Ground-state phase diagram of the Ising model on the breathing kagome lattice

The infinite breathing kagome lattice has sites (0,0), (2,0), (0,2), repeated with periods (5,0) and (0,5), with metric R² = x² + xy + y². Each site has a spin σ = ±1, and H = Σ J σᵢσⱼ, counting each pair once, with couplings labelled by symmetry class.

class | R² | example | pairs per site
1 | 4 | (0,0) to (2,0) | 1
2 | 9 | (−3,0) to (0,0) | 1
4′ | 25 | (0,2) to (5,2) | 1

Bound the ground-state energy per site, E₀, for all real J₁, J₂ and J₄′.

With spatial averages C = ⟨σᵢσⱼ⟩, the energy per site is E = J₁C₁ + J₂C₂ + J₄′C₄′. An inequality that holds in every state of a small cluster can be averaged over all the cluster's symmetry images. That makes it a linear constraint on these moments in any configuration, periodic or not. Below, a, b, c, … are the values on a cluster's sites, in order, and brackets give the classes of their pairs.

On the equilateral triangle a (0,−3), b (−3,0), c (0,0) [all pairs in class 2], ⟨(a+b+c)²⟩ = 3 + 6C₂ ≥ 1, as the sum is odd, so L₁ = 1 + 3C₂ ≥ 0.
On the equilateral triangle a (0,0), b (2,0), c (0,2) [all pairs in class 1], (a+b+c)² ≥ 1 gives L₂ = 1 + 3C₁ ≥ 0.
On a (−5,2), b (−3,0), c (0,0), d (0,2) [ab, cd in class 1; bc in 2; da in 4′], one of a = b, b = c, c = d, d ≠ a must fail. Their failure rates obey 2(1 − C₁)/2 + (1 − C₂)/2 + (1 + C₄′)/2 ≥ 1, or L₃ = 2 − 2C₁ − C₂ + C₄′ ≥ 0.
On a (0,0), b (0,2), c (−5,2), d (−3,0) [ab, cd in 1; da in 2; bc in 4′], one of a = b, b = c, c = d, d ≠ a must fail. Their failure rates obey 2(1 − C₁)/2 + (1 − C₄′)/2 + (1 + C₂)/2 ≥ 1, or L₄ = 2 − 2C₁ + C₂ − C₄′ ≥ 0.
On a (0,2), b (2,0), c (5,0), d (0,5) [ab in 1; bc, da in 2; cd in 4′], one of a = b, b = c, c ≠ d, d = a must fail. Their failure rates obey (1 − C₁)/2 + 2(1 − C₂)/2 + (1 + C₄′)/2 ≥ 1, or L₅ = 2 − C₁ − 2C₂ + C₄′ ≥ 0.
On a (0,2), b (2,0), c (2,5), d (5,2) [ab in 1; cd in 2; bc, da in 4′], one of a = b, b = c, c ≠ d, d = a must fail. Their failure rates obey (1 − C₁)/2 + 2(1 − C₄′)/2 + (1 + C₂)/2 ≥ 1, or L₆ = 2 − C₁ + C₂ − 2C₄′ ≥ 0.
On the sites of L₆, one of a = b, b ≠ c, c ≠ d, d ≠ a must fail. Their failure rates obey (1 − C₁)/2 + 2(1 + C₄′)/2 + (1 + C₂)/2 ≥ 1, or L₇ = 2 − C₁ + C₂ + 2C₄′ ≥ 0.
On a (0,2), b (0,5), c (5,0), d (2,0) [da in 1; ab, cd in 2; bc in 4′], one of a = b, b = c, c = d, d ≠ a must fail. Their failure rates obey 2(1 − C₂)/2 + (1 − C₄′)/2 + (1 + C₁)/2 ≥ 1, or L₈ = 2 + C₁ − 2C₂ − C₄′ ≥ 0.
On a (5,2), b (2,5), c (2,0), d (0,2) [cd in 1; ab in 2; bc, da in 4′], one of a = b, b = c, c ≠ d, d = a must fail. Their failure rates obey (1 − C₂)/2 + 2(1 − C₄′)/2 + (1 + C₁)/2 ≥ 1, or L₉ = 2 + C₁ − C₂ − 2C₄′ ≥ 0.
On the sites of L₉, one of a = b, b ≠ c, c ≠ d, d ≠ a must fail. Their failure rates obey (1 − C₂)/2 + 2(1 + C₄′)/2 + (1 + C₁)/2 ≥ 1, or L₁₀ = 2 + C₁ − C₂ + 2C₄′ ≥ 0.

These enclose a polytope with 8 vertices. As E is linear, its least value at a vertex bounds E₀ from below.

vertex | k with Lₖ = 0 | C₁ | C₂ | C₄′ | E
I | 3, 4, 5, 6, 8, 9 | 1 | 1 | 1 | J₁ + J₂ + J₄′
II | 1, 2, 6, 9 | −1/3 | −1/3 | 1 | (3J₄′ − J₁ − J₂)/3
III | 1, 3, 4, 7 | 1 | −1/3 | −1/3 | (3J₁ − J₂ − J₄′)/3
IV | 2, 5, 8, 10 | −1/3 | 1 | −1/3 | (3J₂ − J₁ − J₄′)/3
V | 3, 5, 7, 10 | 1/3 | 1/3 | −1 | (J₁ + J₂ − 3J₄′)/3
VI | 1, 2, 7, 10 | −1/3 | −1/3 | −1 | (−J₁ − J₂ − 3J₄′)/3
VII | 1, 4, 6 | 5/9 | −1/3 | 5/9 | (5J₁ − 3J₂ + 5J₄′)/9
VIII | 2, 8, 9 | −1/3 | 5/9 | 5/9 | (5J₂ + 5J₄′ − 3J₁)/9

Periodic structures realize these:
I: σ = +1 everywhere.
II: σ = +1 only where x ≡ 2 mod 5 (3-site cell).
III: σ = −1 only where y ≡ 0 mod 2 (6-site cell).
IV: σ = −1 only where y ≡ 0, 7 mod 10 (6-site cell).
V: σ = −1 only at (5,−3), (0,0), (2,0), (5,0), (0,2), (−3,5), with periods (10,0), (0,10) (12-site cell).
VI: σ = −1 only at (5,−3), (−3,0), (0,0), (0,2), (0,5), (2,5), with periods (10,0), (0,10) (12-site cell).
VII: σ = −1 only where x − y ≡ 0, 2, 3, 7, 8, 10, 12, 20, 28 mod 30 (18-site cell).
VIII: σ = −1 only where x − y ≡ 0, 2, 3, 7, 8, 10, 13, 20, 27 mod 30 (18-site cell).

As all 8 are realized, the bound is always exact. A realized vertex is a ground state wherever no adjacent vertex (in brackets) is lower, for example:
II: J₁ + J₂ ≥ 0 (I), J₄′ ≤ 0 (VI), 2J₁ ≥ J₄′ (VII), 2J₂ ≥ J₄′ (VIII).
III: J₂ + J₄′ ≥ 0 (I), J₂ ≥ J₁ + J₄′ (V), 2J₁ + J₄′ ≤ 0 (VI), 2J₄′ ≥ J₁ (VII).
IV: J₁ + J₄′ ≥ 0 (I), J₁ ≥ J₂ + J₄′ (V), 2J₂ + J₄′ ≤ 0 (VI), 2J₄′ ≥ J₂ (VIII).
V: J₁ + J₂ + 3J₄′ ≥ 0 (I), J₁ + J₄′ ≥ J₂ (III), J₂ + J₄′ ≥ J₁ (IV), J₁ + J₂ ≤ 0 (VI).
VI: J₄′ ≥ 0 (II), 2J₁ + J₄′ ≥ 0 (III), 2J₂ + J₄′ ≥ 0 (IV), J₁ + J₂ ≥ 0 (V).
VII: J₁ + 3J₂ + J₄′ ≥ 0 (I), J₄′ ≥ 2J₁ (II), J₁ ≥ 2J₄′ (III).
VIII: 3J₁ + J₂ + J₄′ ≥ 0 (I), J₄′ ≥ 2J₂ (II), J₂ ≥ 2J₄′ (IV).

The last table starts from the box in which each moment has its own range, and admits the Lₖ by cluster size. It counts the region's vertices and those that a structure realizes. The searches whose results were kept took 0.3 s.

inequalities | vertices | realized | relative volume
none | 8 | 1 | 3.92
up to 3 sites | 8 | 3 | 1.74
up to 4 sites | 8 | 8 | 1.00